14 spins with all-to-all anisotropic exchange: bounds from sums of squares

14 spins ½ in a fully symmetric state have ferromagnetic couplings along x and antiferromagnetic ones along y, in a field (0, 0, 25). On the 15 states of S = 7, with [S_x, S_y] = iS_z,
H = −3 S_x² + 2 S_y² − 25 S_z.
Bound the lowest eigenvalue E.

Bounds are rounded outwards (lower ones down, upper ones up). Gaps and percentages come from the printed numbers, unless stated otherwise.

A coherent state along the unit vector n has ⟨S_x²⟩ = 45.5 n_x² + 3.5, so ⟨H⟩ = −136.5 n_x² + 91 n_y² − 175 n_z − 3.5. At n = (√0.5904, 0, 0.64), E ≤ −196.08. At the unrounded minimum the curvatures of ⟨H⟩/S are 22.97 and 65.00, so harmonic fluctuations would lower its −196.090 by (√65.00 − √22.97)²/4, to −198.762 (uncertified). With m the projection on the unrounded best n, the states m = 6 and 5 lie 44.0 and 83.7 above m = 7, and |⟨7|H|5⟩| ≈ 15.4. Mixing m ≥ 5 gives E ≤ −198.878, m ≥ 3 gives E ≤ −199.409 and m ≥ −1 gives E ≤ −199.872.

Berezin–Lieb. H is an integral over coherent-state projectors, which resolve the identity, of a function found by S_x → 8 n_x and S_x² → 8·8.5 n_x² − 4. So E is at least that function's minimum on the sphere. The function is −204 n_x² + 136 n_y² − 200 n_z + 4. Adding 204 (n² − 1) and completing squares, E ≥ 4 − 204 − 100²/204 ≥ −249.02.

Real squares. Adding 3 times the Casimir S_x² + S_y² + S_z² = 56 gives H + 168 = 5 S_y² + 3 S_z² − 25 S_z. Completing each square, E ≥ −168 − 12.5²/3 ≥ −220.09. Equality would need the sharp values S_y = 0 and S_z ≈ 4.17, against ΔS_x ΔS_y ≥ |⟨S_z⟩|/2 ≈ 2.085.

Complex squares are positive too, and bring in the commutators:
A = 0.02 S_x + 0.3 iS_y, A†A = 0.0004 S_x² + 0.09 S_y² − 0.006 S_z,
B = 3.02 S_z − 12.35, B†B = 9.1204 S_z² − 74.594 S_z + 152.5225.
With 3.02 times the Casimir,
H + 169.12 = 0.02 S_x² + 5.02 S_y² + 3.02 S_z² − 25 S_z = A†A/0.02 + B†B/3.02 + r S_y² − 12.35²/3.02,
where r = 5.02 − 0.3²/0.02 ≈ 0.52 > 0. So E ≥ −169.12 − 12.35²/3.02 ≥ −219.63.

Diagonalization gives E ≤ −201.46229, which is about 5.37 below the best coherent state's −196.090. Gaps are shares of that 5.37. The ground state's unrounded moments give ⟨A†A/0.02⟩ ≈ 3.8, ⟨B†B/3.02⟩ ≈ 14 and ⟨r S_y²⟩ ≈ 0.56. The harmonic estimate is too high by 50%. The best sums of squares of polynomials of degree d in the spin give these bounds, beside the (uncertified) moments of their dual solutions. Each row has its own certificate, which isn't printed, so d = 1 can beat the rounded squares above.
d | operators | E ≥ | gap | ⟨S_x²⟩ | ⟨S_y²⟩ | ⟨S_z²⟩ | ⟨S_z⟩ | time
1 | 4 | −219.53241 | 337% | 39.05 | 0.11 | 16.84 | 4.10 | 20 ms
2 | 9 | −201.85319 | 7.3% | 25.91 | 1.09 | 29.01 | 5.05 | 50 ms
3 | 16 | −201.46854 | 0.12% | 25.18 | 1.08 | 29.74 | 5.12 | 0.2 s
4 | 25 | −201.46230 | 0.00019% | 25.15 | 1.08 | 29.77 | 5.13 | 0.4 s
exact | – | −201.46230 | – | 25.15 | 1.08 | 29.77 | 5.13 | –

For other spins, with the linear terms multiplied by S/7, the energy, that scale and each method's gap are below. The row S = 7 uses the figures above, and the others unrounded ones.
S | E ≤ | scale | Berezin–Lieb | real squares | d = 1 | d = 2
7/2 | −52.41 | 3.97 | 619% | 198% | 187% | 0.45%
7 | −201.46 | 5.37 | 886% | 347% | 337% | 7.3%
14 | −796.26 | 6.21 | 1535% | 677% | 667% | 26%
28 | −3183.24 | 10.8 | 1747% | 800% | 794% | 17%